Temple's bound for H₆⁵⁺ as a piece of the body-centred cubic lattice

Nuclei 1–6, each of charge 1, are fixed at (0,2,2), (1,1,1), (1,1,3), (2,0,2), (2,2,0) and (2,2,4), in units of 3/√3. An electron in ℝ³, at distances r₁, …, r₆ from them, has H = −½Δ − 1/r₁ − … − 1/r₆ in atomic units. We enclose its ground energy E from a trial function's mean ⟨H⟩ and variance σ².

Bounds are rounded outwards (lower ones down, upper ones up), and gaps come from the printed numbers. Each basis's ⟨H⟩ and Eckart's numerator are rounded up, and ρ and Eckart's denominator down.

The point group C₂v makes the sites within {1,4}, {2,3} and {5,6} equivalent. The distances, which the sums use unrounded, are
site | to 1 | to 2 | to 3 | to 4 | to 5 | to 6 | others' charge/distance, summed | ⟨H⟩ in its 1s orbital
1 | 0 | 3 | 3 | 4.90 | 4.90 | 4.90 | 1.28 | −1.77
2 | 3 | 0 | 3.46 | 3 | 3 | 5.74 | 1.46 | −1.95
5 | 4.90 | 3 | 5.74 | 4.90 | 0 | 6.93 | 1.06 | −1.56

The ground state has no node, so the group leaves it unchanged, and all trial functions below are invariant too. If ρ is at most the next level of that symmetry, then ⟨(H−E)(H−ρ)⟩ ≥ 0, so E ≥ ⟨H⟩ − σ²/(ρ − ⟨H⟩) once ⟨H⟩ < ρ. Birman–Schwinger with N Sturmian shells on each of the 6 sites and a bounded tail certifies these floors under the first three such levels:
N | lowest | second | third | time
2 | −3.57 | −3.56 | −3.55 | 20 ms
4 | −2.28 | −2.06 | −2.03 | 20 ms
6 | −2.14 | −1.73 | −1.66 | 40 ms
8 | −2.12 | −1.67 | −1.58 | 0.1 s
12 | −2.11 | −1.65 | −1.56 | 1.3 s
13 | −2.103 | −1.639 | −1.550 | 2.9 s
So take ρ = −1.64.

As a first trial function u, add up
5e^(−0.4rᵢ²) + 3e^(−2.5rᵢ²) for i = 1,4;
e^(−0.08rᵢ²) + 10e^(−0.4rᵢ²) + 7e^(−2.5rᵢ²) for i = 2,3;
e^(−0.4rᵢ²) + e^(−2.5rᵢ²) for i = 5,6.
With T = −½Δ and V = T − H, normalized u has ⟨T⟩ = 0.384, ⟨V⟩ = 2.431, ‖Tu‖² = 0.623, 2⟨Tu,Vu⟩ = 2.891 and ⟨V²⟩ = 6.719. So ⟨H⟩ is in [−2.047, −2.046] and σ² = ‖Hu‖² − ⟨H⟩² ≈ 0.623 − 2.891 + 6.719 − 4.188, from unrounded integrals, is at most 0.264, which gives E ≥ −2.047 − 0.264/0.406 ≥ −2.70.

Now give each site Gaussians with exponents 0.02×2.5ʲ, j = 0–31 for s, 1–10 for p, 1–6 for d and 2–4 for f, and keep their combinations of that symmetry; the interval integrals take 7.3 s. Temple uses the Ritz vector, and Lehmann's bound is Temple's maximized over the basis, which grows in j or in angular momentum, whichever gives the smaller σ². The split is the percentage of σ² within 0.12 of a site, from 0.12 to 1.2, and beyond 1.2 (uncertified).
basis | size | ⟨H⟩ | σ² ≤ | split | Temple | Lehmann | its gap/(−E)
s, j≤3 | 12 | −2.012 | 0.300 | 32/51/17 | −2.82 | −2.72 | 34%
s, j≤6 | 21 | −2.061 | 0.230 | 72/17/11 | −2.61 | −2.50 | 21%
s, j≤10 | 33 | −2.063 | 0.0785 | 51/16/33 | −2.25 | −2.24 | 8.4%
sp, j≤10 | 93 | −2.0986 | 0.0383 | 92/3/5 | −2.183 | −2.173 | 3.5%
sp, j≤15 | 108 | −2.0986 | 0.00648 | 58/11/31 | −2.113 | −2.112 | 0.64%
sp, j≤20 | 123 | −2.09868 | 0.00318 | 15/23/62 | −2.1057 | −2.1043 | 0.27%
spd, j≤20 | 177 | −2.09966 | 0.000675 | 57/15/28 | −2.1012 | −2.1010 | 0.064%
spd, j≤25 | 192 | −2.099664 | 0.000342 | 15/30/55 | −2.10041 | −2.10024 | 0.027%
spdf, j≤25 | 228 | −2.099710 | 8.17×10⁻⁵ | 51/20/29 | −2.09989 | −2.09986 | 0.0071%
spdf, j≤31 | 246 | −2.0997101 | 4.57×10⁻⁵ | 12/36/52 | −2.099810 | −2.099776 | 0.0031%
In the last row Temple's bound is 4.57×10⁻⁵/0.460 ≈ 9.9×10⁻⁵ under ⟨H⟩, and beats the Sturmian floor −2.103.

Raising the top exponent from 191 to 18626 divides σ² by 5.9 and lifts Temple's bound by 0.070, while the unrounded ⟨H⟩ moves by 7×10⁻⁶. A missing cusp costs variance in proportion to (charge × ψ)² at the site. The best ψ has |ψ| = 0.17 at {1,4}, |ψ| = 0.33 at {2,3} and |ψ| = 0.042 at {5,6}, which, counting every site, predicts shares of 21%, 78% and 1%; within 0.12 of the sites, the row sp, j≤10 has 21%, 78% and 1%.

Leaving out some of the 246 functions moves the two unrounded bounds as follows:
left out | ⟨H⟩ rises by | Lehmann falls by
j>10 | 7.0×10⁻⁶ | 0.068
exponents up to 0.05 | 3.6×10⁻⁷ | 2.3×10⁻⁶
p | 0.0014 | 0.0097
d | 0.00058 | 0.0021
f | 4.5×10⁻⁵ | 0.00038
those on {1,4} | 0.011 | 0.0061
those on {2,3} | 0.056 | 0.055
those on {5,6} | 0.00077 | 0.00048

The second level's floor from N = 2, −3.56, is under E itself and can't serve as ρ. With ρ = −2.06 from N = 4, Temple's last gap would be 0.0012 in place of 9.9×10⁻⁵. Ignoring symmetry, ρ couldn't exceed the first excited level, about −1.878 (uncertified), which would widen the gap at least 2.0-fold. Lehmann's method with two levels under ρ = −1.55 gives E ≥ −2.099765. Its floor for the second level of this symmetry, with the second Ritz value, puts that level in [−1.63078, −1.63049], which is [0.46893, 0.46928] above E. By Eckart's inequality, at most (⟨H⟩ − E)/(ρ − E) ≤ 5.5×10⁻⁵/0.459 ≤ 0.00012 of the last Ritz vector's squared norm lies outside the true state. Altogether −2.099765 ≤ E ≤ −2.0997101.